Certified correlations of the spin-(½, 1) Ising–Heisenberg sawtooth chain

Each cell n ∈ ℤ has spins aₙ and bₙ of lengths ½ and 1 (ħ = 1), and

H = Σₙ [aᶻₙbᶻₙ + bᶻₙaᶻₙ₊₁ + 1.5 aₙ·aₙ₊₁].

Bound the mean of O = aˣₙaˣₙ₊₁ + aʸₙaʸₙ₊₁, averaged over n, in every ground state, and then other correlations.

Bounds, including those on probabilities, are rounded outwards (lower ones down, upper ones up). Widths and probabilities come from the printed bounds.

The spectrum of O runs from −0.5 to 0.5. A matrix-product state of bond dimension χ = 48 has energy at most U = −0.8379 per cell. A ground state of H is a trial state for H + tΣₙO, so if that operator's energy is at least L(t), then t⟨O⟩ ≥ L(t) − U.

For t = 2, that operator is the sum of the translates of

K = 0.25 aᶻ₁bᶻ₁ + 0.75 aᶻ₂bᶻ₂ + 0.75 bᶻ₁aᶻ₂ + 0.25 bᶻ₂aᶻ₃ + 0.75 a₁·a₂ + 0.75 a₂·a₃ + aˣ₁aˣ₂ + aʸ₁aʸ₂ + aˣ₂aˣ₃ + aʸ₂aʸ₃.

The sectors of K begin at −1.501 for total Sᶻ = ±½, −1.625 for ±3/2, −1.543 for ±5/2 and 1.375 for ±7/2. So ⟨O⟩ ≥ (−1.625 + 0.8379)/2 ≥ −0.394.

For t = −1, take

K = aᶻ₁bᶻ₁ + bᶻ₁aᶻ₂ + 1.5 a₁·a₂ − (aˣ₁aˣ₂ + aʸ₁aʸ₂).

The sectors of K begin at −0.625 for total Sᶻ = 0, −0.625 for ±1 and 1.375 for ±2. So ⟨O⟩ ≤ (−0.625 + 0.8379)/(−1) ≤ −0.212.

Averaged over translations, any state's density matrix on the consecutive sites a₁, b₁, a₂, b₂, a₃, b₃, a₄ (written a₁…a₄) has equal marginals on its first and last five spins. Minimizing the energy over all such matrices, at round values of t picked with hindsight from the optimization below, gives:

t | L(t) | ⟨O⟩
−2 | −0.626 | ≤ −0.105
−1 | −0.626 | ≤ −0.211
−0.5 | −0.751 | ≤ −0.173
1 | −1.181 | ≥ −0.344
2 | −1.513 | ≥ −0.338
5 | −2.539 | ≥ −0.341

With t optimized for each side, and shown rounded, the interval closes as follows. Each row rests on separate certificates, which are not printed. At infinite t, H drops out, which leaves a bound on O alone, such as an end of its spectrum. Widths are fractions of the operator's spectral range.

best cluster tried of each length, by L(0) | L(0) | best t (lower, upper) | ⟨O⟩ | width | time
a₁b₁a₂ | −1.12501 | ∞, −1.0 | −0.5 to −0.212 | 29% | 0.06 s
a₁…b₂ | −1.12501 | ∞, −1.0 | −0.5 to −0.212 | 29% | 0.1 s
a₁…a₃ | −0.959 | 16, −1.0 | −0.351 to −0.212 | 14% | 0.1 s
a₁…b₃ | −0.959 | 16, −1.0 | −0.351 to −0.212 | 14% | 0.3 s
a₁…a₄ | −0.881 | 2.221, −1.0 | −0.337 to −0.212 | 13% | 0.7 s

Without any U, a₁…a₄ allows −0.354 to 0.354; with U = −0.708 (χ = 1), −0.354 to −0.082; with U = −0.8279 (χ = 2), −0.341 to −0.202.

The same method bounds other means. The last two columns, from the density matrix that gives L(0) and from the trial state, are uncertified.

operator | spectral range | proved on a₁…a₄ | width | at L(0) | trial state
aᶻₙbᶻₙ | 1 | −0.289 to −0.016 | 27% | −0.203 | −0.192
aₙ·aₙ₊₁ | 1 | −0.479 to −0.175 | 30% | −0.316 | −0.303
(bᶻₙ)² | 1 | 0.650 to 1 | 35% | 1.000 | 1.000
aˣₙbˣₙ + aʸₙbʸₙ | 1.414 | −0.258 to 0.258 | 36% | 0.000 | 0.000
aᶻₙaᶻₙ₊₁ | 0.5 | −0.162 to 0.038 | 40% | −0.042 | −0.047
aˣₙaˣₙ₊₁ + aʸₙaʸₙ₊₁ | 1 | −0.337 to −0.212 | 13% | −0.273 | −0.256
bᶻₙbᶻₙ₊₁ | 2 | −0.231 to 1 | 62% | 1.000 | 1.000
aᶻₙaᶻₙ₊₂ | 0.5 | −0.104 to 0.073 | 35% | −0.005 | 0.017
aˣₙaˣₙ₊₂ + aʸₙaʸₙ₊₂ | 1 | 0.106 to 0.279 | 17% | 0.223 | 0.160

These averages over n have consequences. The spin bₙ has z component 0 with mean probability 0.0 to 35.0%. The signs of ⟨aˣₙbˣₙ + aʸₙbʸₙ⟩, ⟨aᶻₙaᶻₙ₊₁⟩, ⟨bᶻₙbᶻₙ₊₁⟩ and ⟨aᶻₙaᶻₙ₊₂⟩ stay open.